An exciton in an anisotropic sheet

The reduced masses along x and y are 1 and 3. In effective atomic units H = ½p_x² + (1/6)p_y² − 1/r. Enclose E, the lowest level with even parity under x → −x and odd parity under y → −y, in the 2D continuum.

Bounds are rounded outwards (lower ones down, upper ones up), and each ε up to which W ≥ 0 is proved is rounded down. Gaps and percentages come from the printed numbers.

Lowering every inverse mass to 1/3 leaves a Coulomb level with n = 3/2, so E ≥ −1/(2·(1/3)·1.5²) ≥ −0.6667. From above, the trial function r e^(−λr) with n, abs(m) = 3/2, 1 has ⟨H⟩ = 0.25λ² − (2/3)λ, and λ = 1.3 gives E ≤ −0.4441.

To prove E ≥ ε, show that H − ε has no negative eigenvalue. For a share t of the kinetic energy, write H − ε = [t(p² + λ²)/2 − 1/r] + W. The bracket is diagonal in the Sturmians, which are Coulomb functions with the common exponent λ and ⟨1/r⟩ = 1. Its entries are tλn − 1, with n = radial nodes + |m| + ½, so only the first few are negative. W is a sum of squares ‖Xψ‖². Projecting each Xψ on a few Sturmians can only lower it, and leaves a finite matrix (Bazley–Fox).

Take t = 0.33, λ = 1.8 and ε = −0.5347, so that W = 0.335p_x² + (1/600)p_y² + 0.0001. Drop the last term, which is positive. Let c₁ to c₆ be ψ's coefficients on (n, abs(m)) = (3/2, 1), (5/2, 1), (7/2, 1), (7/2, 3), (9/2, 1), (9/2, 3). The bracket is nonnegative on all others, and on these it gives
  −0.109c₁² + 0.485c₂² + 1.079c₃² + 1.079c₄² + 1.673c₅² + 1.673c₆².
Projected on n ≤ 7/2, the term in p_x² adds
  0.2111(c₁ + (5√3/21)c₂ − (√6/6)c₃ − (√10/2)c₄ − (√10/14)c₅ − (√70/14)c₆)²
  + 0.2154(c₂ − (√30/10)c₅ − (√210/10)c₆)².
The term in p_y² adds
  0.003300(c₁ + (10√3/33)c₂ − (7√6/132)c₃ + (7√10/44)c₄ − (√10/44)c₅ + (√70/44)c₆)²
  + 0.004091(c₂ + (3√2/8)c₃ − (√30/120)c₄ − (√30/40)c₅ + (√210/40)c₆)²
  + 0.004219(c₃ − (√15/45)c₄ + (√15/5)c₅ − (√105/45)c₆)²
  + 0.001750(c₄ + (√7/7)c₆)²
  + 0.001500(c₅)²
  + 0.001500(c₆)².
The sum has the diagonal 0.105, 0.741, 1.12, 1.61, 1.75, 2.20. Eliminating c₆ down to c₁ gives the pivots 2.20, 1.73, 1.59, 1.11, 0.669, 0.027. With no negative pivots, E ≥ −0.5347.

Now every square is projected on n ≤ N + 1 and abs(m) ≤ max abs(m) + 1. The upper bound is Rayleigh–Ritz's on n ≤ N, with its own λ, and both are checked in interval arithmetic.
N | max abs(m) | functions | λ | t | lower | upper | gap/binding | seconds, given λ
3/2 | 1 | 1 | 1.8 | 0.31 | −0.520 | −0.444 | 0.16 | 0.03
5/2 | 2 | 2 | 1.7 | 0.33 | −0.509 | −0.444 | 0.13 | 0.03
7/2 | 3 | 4 | 2.4 | 0.17 | −0.4923 | −0.4831 | 0.019 | 0.04
11/2 | 5 | 9 | 2.4 | 0.16 | −0.4886 | −0.48685 | 0.0036 | 0.03
15/2 | 7 | 16 | 3 | 0.1 | −0.48770 | −0.487377 | 6.6e-4 | 0.04
21/2 | 10 | 30 | 3 | 0.1 | −0.487534 | −0.487442 | 1.9e-4 | 0.04
29/2 | 11 | 54 | 4 | 0.06 | −0.4874745 | −0.4874620 | 2.6e-5 | 0.05
41/2 | 13 | 98 | 5 | 0.038 | −0.4874661 | −0.48746446 | 3.4e-6 | 0.06
57/2 | 16 | 168 | 6 | 0.027 | −0.48746488 | −0.48746467 | 4.3e-7 | 0.1
The binding energy obeys 0.48746467 ≤ −E ≤ 0.48746488, and relative gaps use its lower end. The earlier lower bounds fall short of the best upper one by 37% (heaviest mass) and 9.7% (the worked projection).

At N = 29/2 and ε = −0.4874745, W = 0.47p_x² + (41/300)p_y² + 0.0074745. Without the term in p_x², the bound is −0.95; without p_y², the bound is −1.44.

Keeping only the lowest angular momenta, at N = 29/2 and the same λ, with t searched afresh:
max abs(m) | its weight in ψ at N = 57/2 (uncertified) | lower | upper
1 | 0.9544 | −0.529 | −0.444
3 | 0.0435 | −0.4898 | −0.4844
5 | 0.0020 | −0.48761 | −0.48728
7 | 9.4e-5 | −0.487482 | −0.487451
9 | 4.6e-6 | −0.487475 | −0.4874614

At N = 29/2 and λ = 4, a small t leaves more Sturmians with tλn < 1, and a large t makes W ≥ 0 fail sooner:
t | 1/(tλ) | W ≥ 0 is proved up to ε = | lower
0.006 | 41.7 | −0.0480 | none found
0.01 | 25.0 | −0.0800 | none found
0.03 | 8.33 | −0.2400 | −0.487476
0.06 | 4.17 | −0.4800 | −0.4874745
0.11 | 2.27 | −0.8800 | −0.881

The best Ritz function's moments (uncertified), with the first trial's in brackets, are ⟨1/r⟩ ≈ 0.975 (0.867), ⟨x²⟩ ≈ 1.03 (0.740), ⟨y²⟩ ≈ 1.40 (2.22), ⟨p_x²⟩ ≈ 0.313 (0.422) and ⟨p_y²⟩ ≈ 1.99 (1.27).

Other levels, bounded the same way:
sector | level | lower | upper | level − E ≥ | ≤
even in x, even in y | 1 | −3.3644 | −3.3629 | −2.8770 | −2.8754
odd in x, even in y | 1 | −0.28230 | −0.28229 | 0.20516 | 0.20518
odd in x, odd in y | 1 | −0.13093 | −0.13092 | 0.35653 | 0.35655

The sector's lowest level of H + gp_y² is concave in g, and its slope is the mean ⟨p_y²⟩. So the chords between lower bounds at ±g and E ≤ −0.48746467 enclose that mean.
g | lower at g | lower at −g | mean ≥ | ≤
0.05 | −0.40697883 | −0.61841906 | 1.6 | 2.7
0.005 | −0.47776366 | −0.49763736 | 1.940 | 2.035
0.0005 | −0.48647414 | −0.48846033 | 1.981 | 1.992